Bottom of the lowest band, from local energies, in a hexagonal lattice with plane group p6mm

A particle in the infinite continuum has H = −∇² + V, where

V = −C₁ − 0.6 C₂
C₁ = cos x + cos y + cos(x − y)
C₂ = cos(2x − y) + cos(x − 2y) + cos(x + y)

The coordinates are the phases bᵢ·r of the cell's reciprocal basis, so ∇² = ∂x² + ∂x∂y + ∂y², with energies in units of ħ²b₁²/2m. Reciprocal vectors G = (h, j) have integer entries, and |G|² = h² + hj + j². Bound the least energy E₀, which is measured from V's mean.

Bounds are rounded outwards (lower ones down, upper ones up). Percentages come from the printed numbers.

Term by term, V ≥ v = −(1×3 + 0.6×3) = −4.8. To improve on E₀ ≥ −4.8, write H = (∇ + ∇S)†·(∇ + ∇S) + ε, with S real and periodic. Here ε = V + ∇²S − |∇S|² is the local energy of exp(−S). The first term is nonnegative and annihilates exp(−S), so min ε ≤ E₀ ≤ max ε (Barta).

Build S from C₁ and C₂. Each symmetrized wave C below has −∇²C = tC, so its coefficient in ∇Cᵢ·∇Cⱼ is that in CᵢCⱼ times (tᵢ + tⱼ − t)/2.

wave | t | size at most
C₁ | 1 | 3
C₂ | 3 | 3
C₃ = cos 2x + cos 2y + cos(2x − 2y) | 4 | 3
C₄ = cos(3x − 2y) + cos(3x − y) + cos(2x − 3y) + cos(2x + y) + cos(x − 3y) + cos(x + 2y) | 7 | 6
C₅ = cos 3x + cos 3y + cos(3x − 3y) | 9 | 3
C₆ = cos(4x − 2y) + cos(2x − 4y) + cos(2x + 2y) | 12 | 3

C₁² = 3/2 + C₁ + C₂ + (1/2) C₃, so |∇C₁|² = 3/2 + (1/2) C₁ − (1/2) C₂ − (1/2) C₃
C₁C₂ = C₁ + C₃ + (1/2) C₄, so ∇C₁·∇C₂ = (3/2) C₁ − (3/4) C₄
C₂² = 3/2 + C₂ + C₅ + (1/2) C₆, so |∇C₂|² = 9/2 + (3/2) C₂ − (3/2) C₅ − (3/2) C₆

For S = s₁C₁ + s₂C₂, ε has mean −1.5 s₁² − 4.5 s₂², and its terms include C₁ times −1 − s₁ − 0.5 s₁² − 3 s₁s₂ and C₂ times −0.6 − 3 s₂ + 0.5 s₁² − 1.5 s₂².

The coefficients −1 and −0.2 would make ∇²S cancel V. Tuned for a term-by-term estimate, S = −0.22 C₂ gives
ε = −0.2178 − C₁ − 0.0126 C₂ + 0.0726 C₅ + 0.0726 C₆.
The waves add up to at most 3.474 in size, so E₀ ≥ −3.70.

Tuned for the true minimum, S = −0.98 C₁ + 0.042 C₂ gives
ε = −1.448538 − 0.37672 C₁ − 0.248446 C₂ + 0.4802 C₃ − 0.06174 C₄ + 0.002646 C₅ + 0.002646 C₆.
At (0, 0), ε ≈ −2.238, and subdivision proves −2.244 ≤ ε ≤ 0.8 everywhere.

Since min ε is concave in S, it can be maximized numerically, and then proved by subdivision. The listed waves join S in order of their terms' sizes in the last ε above. The shortfall is measured from the upper end of −2.21225 ≤ E₀ ≤ −2.21224, which Ritz's method and a Schur complement give in 528 fully symmetric functions (the ground state is positive, so it has that symmetry).

waves in S | rounded coefficients of C₁, C₂ | E₀ ≥ | relative shortfall | time
C₁ and C₂ | −0.98, 0.042 | −2.2410 | 1.3% | 53 ms
+ C₃, C₄ | −1.1, 0.04 | −2.2193 | 0.32% | 0.1 s
+ C₅, C₆ | −1.1, 0.04 | −2.2156 | 0.15% | 0.6 s

Add one wave to C₁ and C₂ and optimize again. C₃ with a rounded coefficient of 0.028 gives E₀ ≥ −2.2353 (removing 20% of the shortfall), C₄ with −0.00055 gives −2.2387 (8.0%), C₅ with −0.00067 gives −2.2399 (3.8%) and C₆ with −0.00046 gives −2.2360 (17%).

Second-order perturbation theory gives −1²×(3/2)/1 − 0.6²×(3/2)/3 ≈ −1.680, which is provably too high, by about 24% of |E₀|.